Barta's bound for the Heisenberg model on an 18-site fragment of the honeycomb lattice

For 18 spins 1/2, H = Σ Sᵢ·Sⱼ over 19 bonds: the path 1–2–…–5, 4–7, 5–8, 6–7, 7–9, 8–10, 9–10, 9–12, 10–13, 11–12, 12–14, 13–15, 14–15, 14–17, 16–17, 16–18. Bound the lowest energy E with total Sᶻ = 0, and the step from E to the lowest energy with Sᶻ = 1.

Bounds are rounded outwards (lower ones down, upper ones up) unless marked “about”. Errors and the step's range come from the printed bounds.

Rotating the sublattice {1,3,5,7,10,12,15,17,18} by π about z (Marshall) makes every exchange element −1/2, so E ≥ min Hψ/ψ for any ψ > 0 on the 48,620 configurations with 9 spins down. By Lieb–Mattis the ground state has spin (9 − 9)/2 = 0, so E is its energy. If a counts antiparallel bonds, ψ = 1 has Hψ/ψ = 4.75 − a. As a is at most 19 and averages 19×2×9×9/(18×17) = 171/17, −14.25 ≤ E ≤ −5.308.

Take ψ = tᵃ with t = 1.36. Exchanging an antiparallel bond's spins adds −½t^(the change in a) to the diagonal energy. The worst configuration at each a:
a | configurations | down spins of the worst | Hψ/ψ
19 | 2 | {2,4,6,8,9,11,13,14,16} | −4.75 − ½(2t⁻¹ + 6t⁻² + 6t⁻³ + 5t⁻⁴) ≥ −9.031
18 | 4 | {1,4,6,8,9,11,13,14,16} | −4.25 − ½(t + 2t⁻¹ + 5t⁻² + 5t⁻³ + 5t⁻⁴) ≥ −8.742
17 | 46 | {2,4,7,8,9,11,13,14,16} | −3.75 − ½(t² + 4t⁻¹ + 7t⁻² + 4t⁻³ + t⁻⁴) ≥ −8.979
16 | 152 | {2,3,6,8,9,11,13,14,16} | −3.25 − ½(t³ + t + 2 + t⁻¹ + 4t⁻² + 4t⁻³ + 3t⁻⁴) ≥ −8.871
15 | 642 | {2,4,6,8,10,11,13,14,16} | −2.75 − ½(t⁴ + 4 + 2t⁻¹ + 4t⁻² + 4t⁻³) ≥ −9.073
14 | 1684 | {1,3,5,6,9,10,12,14,16} | −2.25 − ½(2t² + 2t + 1 + 6t⁻¹ + 3t⁻²) ≥ −8.977
13 | 3562 | {1,3,6,8,10,11,13,14,16} | −1.75 − ½(t⁴ + 2t² + t + 2 + 2t⁻¹ + 3t⁻² + 2t⁻³) ≥ −8.934
12 | 6128 | {2,3,6,8,10,11,13,14,16} | −1.25 − ½(t⁴ + t³ + 2t² + t + 2 + t⁻¹ + 2t⁻² + 2t⁻³) ≥ −9.054
11 | 8154 | {2,3,6,8,9,10,12,14,16} | −0.75 − ½(2t³ + 3t² + 2t + 1 + 2t⁻¹ + t⁻²) ≥ −8.906
10 | 8732 | {1,4,5,7,9,12,14,15,16} | −0.25 − ½(t⁴ + t³ + 4t² + 2t + t⁻¹ + t⁻²) ≥ −8.916
9 | 8102 | {2,3,6,8,10,11,13,16,17} | 0.25 − ½(t⁴ + 2t³ + 4t² + 2t) ≥ −9.036
8 | 5856 | {2,3,4,7,9,10,13,16,17} | 0.75 − ½(t⁴ + 3t³ + 2t² + 2t) ≥ −7.944
7 | 3354 | {1,4…8,14,15,17} | 1.25 − ½(2t⁴ + 2t³ + 2t² + t) ≥ −7.217
6 | 1580 | {2,3,4,5,8,11,12,14,15} | 1.75 − ½(2t⁴ + 2t³ + t² + t) ≥ −5.792
5 | 490 | {3,4,5,8,10,13,14,15,17} | 2.25 − ½(3t⁴ + 2t²) ≥ −4.732
4 | 104 | {1…5,7,9,11,12} | 2.75 − ½(2t⁴ + 2t²) ≥ −2.521
3 | 28 | {1,2,3,4,6,7,9,11,12} | 3.25 − ½(2t⁴ + t³) ≥ −1.429
So E ≥ −9.073. Raising t worsens the row a = 15, and lowering it a = 19. Numerically, those values of a hold 20% and 5.3% of the true state's weight.

For comparison, H is the sum of the stars of 1, 2 and 3 bonds around {1,3,5,7,10,12,15,17,18}, with the minima −(1 + 2)/4, −(2 + 2)/4 and −(3 + 2)/4, so E ≥ −2×0.75 − 4×1 − 3×1.25 = −9.25.

The eigenvector certifies −8.06125 ≤ E ≤ −8.06124. Barta's and Rayleigh's bounds, each optimized, with parameters counted after symmetry and errors relative to that upper end:
  tᵃ (1 parameter, 0.1 s): −9.068 (12%) and −7.537 (6.5%)
  a factor per bond (10 parameters, 0.2 s): −8.755 (8.6%) and −7.802 (3.2%)
  + pairs at distance 2 (24 parameters, 0.5 s): −8.609 (6.8%) and −7.897 (2.0%)
  + all pairs (71 parameters, 6 s): −8.313 (3.1%) and −8.030 (0.39%)
Rayleigh's best t is about 1.624, and at its unrounded value Barta's bound is about −14.4.

With 8 spins down, such functions give [−8.161, −7.782]. So by them alone the singlet–triplet gap lies between −8.161 + 8.03 = −0.131 and −7.782 + 8.313 = 0.531, which doesn't even show its sign. That sector's eigenvector certifies [−7.82640, −7.82639], and the two eigenvectors narrow the difference to [0.23484, 0.23486].